The one-dimensional soft-Coulomb model of [H–Li–H–H]²⁺

Four electrons on a continuous line repel by w(r) = 1/√(r² + 1), in atomic units. Fixed nuclei of charges 1, 3, 1 and 1 at x = −4.5, −2, 2 and 4.5 attract each with v(x) = −1/√((x + 4.5)² + 1) − 3/√((x + 2)² + 1) − 1/√((x − 2)² + 1) − 1/√((x − 4.5)² + 1). E is the lowest singlet, and E′ the second singlet. Nuclear repulsion is not included.

Bounds, including those on v and orbital energies, are rounded outwards (lower ones down, upper ones up). Gaps come from the printed numbers.

Cutting the line at ±13 with Neumann conditions can only lower E, and v ≥ −0.513 outside. With one, two, three or four electrons out there, their repulsion dropped and the rest bounded as below, the energy is at least −7.043 − 0.513 = −7.556, −5.515 − 2 × 0.513 = −6.541, −3.137 − 3 × 0.513 = −4.676 or −4 × 0.513 = −2.052. So a lower bound for |x| < 13 holds on the whole line, up to −7.556.

At the nuclei, v(−4.5) = −1 − 3/√7.25 − 1/√43.25 − 1/√82 = −2.377, v(−2) = −1/√7.25 − 3 − 1/√17 − 1/√43.25 = −3.766, v(2) = −1/√43.25 − 3/√17 − 1 − 1/√7.25 = −2.251 and v(4.5) = −1/√82 − 3/√43.25 − 1/√7.25 − 1 = −1.938. Inside the cuts, orbitals 1 to 6 have energies of at least −3.137, −2.291, −2.007, −1.776, −1.536, −1.260. Dropping w gives E ≥ −2 × 3.137 − 2 × 2.291 = −10.856.

A preliminary trial state gives E ≤ −8.13. Bazley's inequality w ≥ P[P(w + c)⁻¹P]⁻¹P − c holds for any projection P and shift c > 0. If P keeps the orbital products with energy under the cutoff −8.13 + 6c, all others stay at or above −8.13, and a finite matrix gives the bound. Projected singly, the pairs in the orbitals (1,1,2,2), even or odd under exchange, would trade means for harmonic means:
pair | number | ⟨w⟩ | 1/⟨1/(w + 0.1)⟩ − 0.1
(1,1) even | 1 | 0.781 | 0.731
(1,2) odd | 3 | 0.579 − 0.085 ≈ 0.494 | 0.448
(1,2) even | 1 | 0.579 + 0.085 ≈ 0.664 | 0.583
(2,2) even | 1 | 0.551 | 0.439
First order is about −10.856 + 0.781 + 3 × 0.494 + 0.664 + 0.551 ≈ −7.378. The cutoff −7.53 keeps 196 singlets and gives −8.151. The best trial state's main configurations in the first eight orbitals have these uncertified weights.
orbitals | energy | in that matrix's lowest state | in the best trial state
(1,1,2,3) | −2 × 3.137 − 2.291 − 2.007 = −10.572 | 0.4088 | 0.4080
(1,1,2,4) | −2 × 3.137 − 2.291 − 1.776 = −10.341 | 0.2907 | 0.2883
(1,1,2,2) | −2 × 3.137 − 2 × 2.291 = −10.856 | 0.0774 | 0.0774
(1,1,3,4) | −2 × 3.137 − 2.007 − 1.776 = −10.057 | 0.0395 | 0.0411
(1,1,2,5) | −2 × 3.137 − 2.291 − 1.536 = −10.101 | 0.0416 | 0.0405
(1,1,4,4) | −2 × 3.137 − 2 × 1.776 = −9.826 | 0.0355 | 0.0353
(1,1,3,6) | −2 × 3.137 − 2.007 − 1.260 = −9.541 | 0.0214 | 0.0223
all others | – | 0.0851 | 0.0871

Rayleigh–Ritz with walls at ±13 gives upper bounds, and gaps are relative to w's effect, 2.72.
c | cutoff | Neumann states | lower | upper | gap | time
0.1 | −7.53 | 196 | −8.151 | −8.137 | 0.51% | 0.31 s
0.3 | −6.33 | 639 | −8.1427 | −8.1383 | 0.16% | 0.64 s
So −8.1427 ≤ E ≤ −8.1383. Removing electrons in turn (the least spin is lowest, by Lieb–Mattis) leaves [H–Li–H–H]³⁺ in [−7.0410, −7.0396], costing 1.0973 to 1.1031, then [H–Li–H–H]⁴⁺ in [−5.51440, −5.51437], costing 1.52520 to 1.52663, then [H–Li–H–H]⁵⁺ in [−3.13608, −3.13607], costing 2.37829 to 2.37833.

The same method encloses the other state.
state | bound without w (inside the cuts) | main orbitals and weight | lower | upper | minus E
second singlet | −10.572 | (1,1,3,3), 57% | −7.9894 | −7.9855 | [0.1489, 0.1572]

Moving the four nuclei gives:
spacings | nuclear repulsion | that plus E | E′ − E
1.5, 3, 1.5 | 4w(1.5) + 3w(3) + 4w(4.5) + w(6) = 4.1996 | [−5.0761, −5.0719] | [0.2699, 0.2790]
2, 3.5, 2 | 4w(2) + 3w(3.5) + 4w(5.5) + w(7.5) = 3.4607 | [−5.1776, −5.1734] | [0.1776, 0.1861]
2.5, 4, 2.5 | 4w(2.5) + 3w(4) + 4w(6.5) + w(9) = 2.93183 | [−5.2109, −5.2064] | [0.1489, 0.1572]
3, 4.5, 3 | 4w(3) + 3w(4.5) + 4w(7.5) + w(10.5) = 2.5392 | [−5.2229, −5.2154] | [0.1491, 0.1634]
4, 5.5, 4 | 4w(4) + 3w(5.5) + 4w(9.5) + w(13.5) = 1.9994 | [−5.2116, −5.2035] | [0.1269, 0.1470]
So along this path the total has a local minimum between (2.5, 4, 2.5) and (4, 5.5, 4).